The best shape of cluster for the attractive Hubbard model on the square lattice with diagonal bonds at n = 4/5

Spin-½ electrons move on an infinite two-dimensional lattice. The bond vectors, in the lattice basis, are of two types:
  α (sides): (1,0), (0,1), with t = 1
  β (diagonals): (1,1), (1,−1), with t = 0.5
Each site has eight bonds.

  H = −Σ_bonds t T_ij + Σ_sites U d_i,

with T_ij = Σ_σ (c†_iσ c_jσ + h.c.), n_i = n_i↑ + n_i↓ and d_i = n_i↑ n_i↓. Here U = −1. There are n = 4/5 electrons per site, and e is the ground-state energy per site.

Which of these clusters of six sites gives the highest lower bound on e? Sites are named by position, so 10 is the site at (1,0).
  (a) 00 02 04 11 13 21
  (b) 01 02 10 13 20 31
  (c) 01 02 10 13 21 31
  (d) 03 10 11 12 14 23
  (e) 00 01 03 11 13 22
  (f) 00 01 02 11 20 22
  (g) 00 01 02 10 11 20
  (h) 01 02 10 11 12 21
  (i) 00 01 02 10 11 12

Bounds are rounded outwards (lower ones down, upper ones up). Gaps come from the printed numbers.

Averaging a ground state over the lattice's symmetries keeps its energy and gives equivalent terms equal means. So if a cluster operator h has the same total coefficient, for each type of term, as one cell of H − μ Σ n_i, then e − 0.8μ = ⟨h⟩, which is at least the lowest level λ of h over all sectors of particle number and Sᶻ. Each bound has its own best μ, and a cluster's means refer to a mixture of the lowest states of h with the right density. A cell has two α bonds and two β bonds, so with the sites numbered as listed, equal weights are:
cluster | bonds | shape | weight of a bond (α, β) | of a site
(a) | α 46, β 14 24 25 35 | tree | 2, 1/2 | 1/6
(b) | α 12 35, β 13 24 56 | path | 1, 2/3 | 1/6
(c) | α 12 56, β 13 24 35 | path | 1, 2/3 | 1/6
(d) | α 23 34, β 14 15 46 56 | 4-ring, two dangling sites | 1, 1/2 | 1/6
(e) | α 12 24 35, β 14 46 56 | triangle, three dangling sites | 2/3, 2/3 | 1/6
(f) | α 12 23 24, β 14 34 45 46 | two triangles, two dangling sites | 2/3, 1/2 | 1/6
(g) | α 12 14 23 25 45 46, β 15 24 35 56 | six triangles | 1/3, 1/2 | 1/6
(h) | α 12 14 25 34 45 46, β 13 15 24 36 56 | seven triangles | 1/3, 2/5 | 1/6
(i) | α 12 14 23 25 36 45 56, β 15 24 26 35 | eight triangles | 2/7, 1/2 | 1/6

Upper bounds come from trial states. Uncorrelated sites, filled at random so as to minimize just the on-site terms, have energy −0.4. A Hartree–Fock state with no appreciable local spins and about equal densities on all sites gives e ≤ −2.0073. Separate strips holding 3/4 of the bonds, in matrix-product states of bond dimension 50, give e ≤ −1.8084. A gap is the distance from a lower bound to −2.0073, relative to the energy −0.4 + 2.0073 = 1.6073 gained over the uncorrelated sites.

Each bound is at its best μ. N lists the particle numbers in one optimal mixture, with uncertified probabilities.
cluster | equal weights | optimized weights | gap | N | seconds
(a) | −4.9853 | −4.1655 | 134% | 3 (0.009), 4 (0.557), 5 (0.155), 6 (0.179), 7 (0.096), others (0.004) | 0.9
(b) | −4.5096 | −4.0914 | 130% | 4 (0.386), 5 (0.428), 6 (0.186) | 0.3
(c) | −4.5800 | −4.2338 | 139% | 4 (0.416), 5 (0.367), 6 (0.217) | 0.4
(d) | −3.9207 | −3.7198 | 107% | 4 (0.62), 5 (0.08), 6 (0.20), 7 (0.09), 8 (0.01) | 0.4
(e) | −4.0676 | −3.7416 | 108% | 3 (0.160), 4 (0.298), 5 (0.119), 6 (0.419), others (0.004) | 1
(f) | −3.2544 | −3.0862 | 67% | 2 (0.02), 3 (0.01), 4 (0.38), 5 (0.31), 6 (0.28) | 0.5
(g) | −2.8405 | −2.5729 | 35% | 4 (0.60), 6 (0.40) | 0.5
(h) | −2.7672 | −2.5179 | 32% | 4 (0.52), 5 (0.16), 6 (0.32) | 0.4
(i) | −2.6522 | −2.5163 | 32% | 4 (0.60), 6 (0.40) | 0.3

Cluster (i) is best either way. Here a cluster with more bonds always gives the better optimized bound. Reweighting helps (a) most, by 0.8198.

The weights of (c), at μ = −3.21, round to
  h = −1.72 T_12 − 0.28 T_56 − 0.46 T_13 − 0.38 T_24 − 0.16 T_35 − 0.43 d_1 − 0.42 d_2 − 0.05 d_3 + 0.02 d_4 − 0.09 d_5 − 0.03 d_6 + 1.38 n_1 + 1.34 n_2 + 0.07 n_3 + 0.26 n_5 + 0.16 n_6.
With 0, 1, 2, … electrons the lowest levels are about 0.00, −0.63, −1.38, −1.52, −1.663, −1.667, −1.671, −1.43, −1.20, −0.70, −0.23, 2.70, 5.42. The proved minimum gives e ≥ −1.6706 − 3.21 × 0.8 = −4.2386. A separate certificate, not shown, has less rounded coefficients, and its own minimum over all particle numbers gives −4.2338.

The weights of (h), at μ = −0.11, round to
  h = −0.4(T_12 + T_25)/2 − 0.91(T_14 + T_45)/2 − 0.69(T_34 + T_46)/2 − 0.22(T_13 + T_56)/2 − 0.31 T_15 − 0.48 T_24 + 0.01 T_36 − 0.03(d_1 + d_5)/2 + 0.01(d_3 + d_6)/2 − 0.98 d_4 − 0.4(n_1 + n_5)/2 − 0.13 n_2 + 0.24(n_3 + n_6)/2 + 0.4 n_4.
The levels are about 0.00, −1.17, −2.426, −2.428, −2.431, −2.431, −2.432, −2.431, −2.430, −2.21, −2.00, −1.29, −0.78. The proved minimum gives e ≥ −2.4324 − 0.11 × 0.8 = −2.5204. A separate certificate with less rounded coefficients gives −2.5179.

For (i), at μ = −0.35, h is the sum over rows of the coefficient times the average of the operators.
operators | equal share | mean at equal shares (uncertified) | optimized coefficient, rounded
T_ij on α bonds, total −2:
  T_12, T_23, T_45, T_56 | 4/7 | 0.94 | −1.48
  T_14, T_36 | 2/7 | 1.25 | −0.11
  T_25 | 1/7 | 0.69 | −0.41
d_i, total −1:
  d_1, d_3, d_4, d_6 | 2/3 | 0.23 | −0.05
  d_2, d_5 | 1/3 | 0.13 | −0.95
n_i, total 0.35:
  n_1, n_3, n_4, n_6 | 2/3 | 0.88 | 0.23
  n_2, n_5 | 1/3 | 0.64 | 0.12
The terms that leave no choice add −(T_15 + T_24 + T_26 + T_35)/4.
The levels are about 0.00, −1.07, −2.236, −2.235, −2.237, −2.231, −2.235, −2.13, −2.03, −1.69, −1.43, −0.85, −0.30. The proved minimum gives e ≥ −2.2375 − 0.35 × 0.8 = −2.5175. A separate certificate with less rounded coefficients gives −2.5163. Equal weights let ⟨T_14⟩ exceed ⟨T_25⟩ by 0.56, and the optimum brings both to about 0.98.

The gap 0.5090 of (i) splits among the terms of H by the difference of their uncertified means:
term | coefficient per site | mean in the bound | in the best trial state | part of the gap
T_ij on α bonds | −2 | 0.9777 | 0.7782 | 0.399
T_ij on β bonds | −1 | 0.3696 | 0.2910 | 0.079
d_i | −1 | 0.1912 | 0.1600 | 0.031

Two shapes can share H, each adding its own λ. Pairing (i) with (h) gives −2.4742, and pairing it with (a), (b), (c), (d), (e), (f) or (g) gains nothing at this precision.

Result: −2.4742 ≤ e ≤ −2.0073, a gap of 29%. The lower bound comes from pairing (i) with (h), by a separate certificate that is not shown.

With U tripled, the optimized bounds become (a) −4.5298, (b) −4.4552, (c) −4.5975, (d) −4.0896, (e) −4.1217, (f) −3.4902, (g) −3.0180, (h) −2.9577 and (i) −2.9393, so the lead is unchanged.